Glauber dynamics of a soft Widom–Rowlinson mixture on the star lattice 3.12.12

Every site of the star lattice 3.12.12 (each site has 2 triangle bonds and 1 linking bond) has a particle A or B, or none (0). A configuration's weight has a factor 1/2 per bond that joins A to B. At rate 1 each site is redrawn given the rest. Bound the generator's least nonzero decay rate Δ, for all large periodic systems whose sides are multiples of 6 cells.

All bounds and ranges are rounded outwards (lower limits down, upper ones up). The percentage width comes from the printed bounds.

Dobrushin's bound. A one-site difference between two coupled copies heals at rate 1. It spreads to a neighbour no faster than its influence, the total variation by which it changes that neighbour's law. So Δ ≥ 1 − Σ influence. Throughout, outside neighbours are treated as independent, even if shared or adjacent, which only adds cases. A site's law, as one neighbour (the partner) changes, with one row for each value of its odds, up to symmetry:
other neighbours | odds A:0:B without the partner | odds if the partner is A, 0, B | influence
triangle bond:
triangle A, linking B | 1:2:1 | 2:4:1, 1:2:1, 1:4:2 | 1/7
triangle 0, linking 0 | 1:1:1 | 2:2:1, 1:1:1, 1:2:2 | 1/5
triangle A, linking 0 | 2:2:1 | 4:4:1, 2:2:1, 1:2:1 | 7/36
triangle A, linking A | 4:4:1 | 8:8:1, 4:4:1, 2:4:1 | 22/119
linking bond:
triangle AB | 1:2:1 | 2:4:1, 1:2:1, 1:4:2 | 1/7
triangle 00 | 1:1:1 | 2:2:1, 1:1:1, 1:2:2 | 1/5
triangle A0 | 2:2:1 | 4:4:1, 2:2:1, 1:2:1 | 7/36
triangle AA | 4:4:1 | 8:8:1, 4:4:1, 2:4:1 | 22/119
Here 1 − (2·1/5 + 1·1/5) gives Δ ≥ 2/5.

Pairs. Minus the generator is a sum H of projectors hₓ = 1 − (conditional average over site x), which commute unless adjacent, so H² ≥ H + Σ{h,h′} over bonds. Also {h,h′} ≥ −c(h + h′), with c the two sites' maximal correlation given the rest. The largest distinct values:
bond | their odds without each other | joint weights | c²
triangle | 1:1:1, 1:1:1 | [[2,2,1], [2,2,2], [1,2,2]] | 1/25
linking | 1:1:1, 1:1:1 | [[2,2,1], [2,2,2], [1,2,2]] | 1/25
So the largest c on each bond equals the largest influence, and this gains nothing on Dobrushin.

The coefficient of h may depend on the other sites, which h leaves alone. An exact check shows {h,h′} + ah + a′h′ ≥ 0 with these a, listed by the site's odds without its partner, for partner A, 0, B:
linking bond: 4:4:1 → 0.18, 0.14, 0.21; 2:2:1 → 0.2, 0.16, 0.2; 1:2:1 → 0.17, 0.13, 0.17; 1:2:2 → 0.2, 0.16, 0.2; 1:4:4 → 0.21, 0.14, 0.18; 1:1:1 → 0.22, 0.18, 0.22
triangle bond: 4:4:1 → 0.18, 0.14, 0.21; 2:2:1 → 0.2, 0.16, 0.2; 1:2:1 → 0.17, 0.13, 0.17; 1:2:2 → 0.2, 0.16, 0.2; 1:4:4 → 0.21, 0.14, 0.18; 1:1:1 → 0.22, 0.18, 0.22
Over its bonds, a site's a add up, for example, to 0.16 + 0.16 + 0.22 = 0.54 amid triangle A0, linking 0; 0.2 + 0.13 + 0.2 = 0.53 amid triangle A0, linking B; 0.13 + 0.2 + 0.2 = 0.53 amid triangle AB, linking 0; 0.17 + 0.17 + 0.21 = 0.55 amid triangle AB, linking B; 0.22 + 2·0.16 = 0.54 amid triangle 00, linking A; 0.18 + 2·0.18 = 0.54 amid triangle 00, linking 0; 0.2 + 0.2 + 0.13 = 0.53 amid triangle 0B, linking A; 0.16 + 0.16 + 0.22 = 0.54 amid triangle 0B, linking 0. The largest possible sum is 0.55, so Δ ≥ 0.45.

Clusters. A semidefinite program shares the products in H² among the bonds and the connected sets of k sites, so that each set's Σb{h,h′} + Σah is ≥ 0 for every boundary. Then Δ ≥ 1 − Σa, summed over the sets that contain a site.
k | shapes | boundary cases | Δ ≥ (each a constant) | Δ ≥ (each a depends on the neighbours) | unknowns in the latter | seconds
2 | 2 | 42 | 0.399 | 0.473 | 36 | 0.06
3 | 2 | 160 | 0.451 | 0.498 | 121 | 3
Without the positive products of non-neighbours, k = 3 gives 0.495.

Upper bound. Δ ≤ ⟨H²⟩/⟨H⟩ for any test function. Take Σεₓuₓ, with u = 1, 0, −1 on A, 0, B and ε of one sign. With dₓ = hₓuₓ, the ratio is 1 + 2Σ_bonds Re(ε*ε′)⟨dd′⟩/Σ_sites |ε|²⟨d²⟩. Each average lies between its extremes over all boundary conditions of a surrounding patch:
patch | ⟨d²⟩ | ⟨dd′⟩ triangle | ⟨dd′⟩ linking | Δ ≤
6 sites (0.01 s) | 0.494 to 0.512 | −0.0845 to −0.079 | −0.0841 to −0.0795 | 0.537
10 sites (0.04 s) | 0.501 to 0.504 | −0.0818 to −0.0811 | −0.0821 to −0.0814 | 0.517
12 sites (0.3 s) | 0.5017 to 0.5027 | −0.0817 to −0.0813 | −0.0821 to −0.0815 | 0.515
Per cell, the last is 1 + (−12·0.0813 − 6·0.0815)/(6·0.5027). So 0.498 ≤ Δ ≤ 0.515, a width of 3.3% of the upper bound.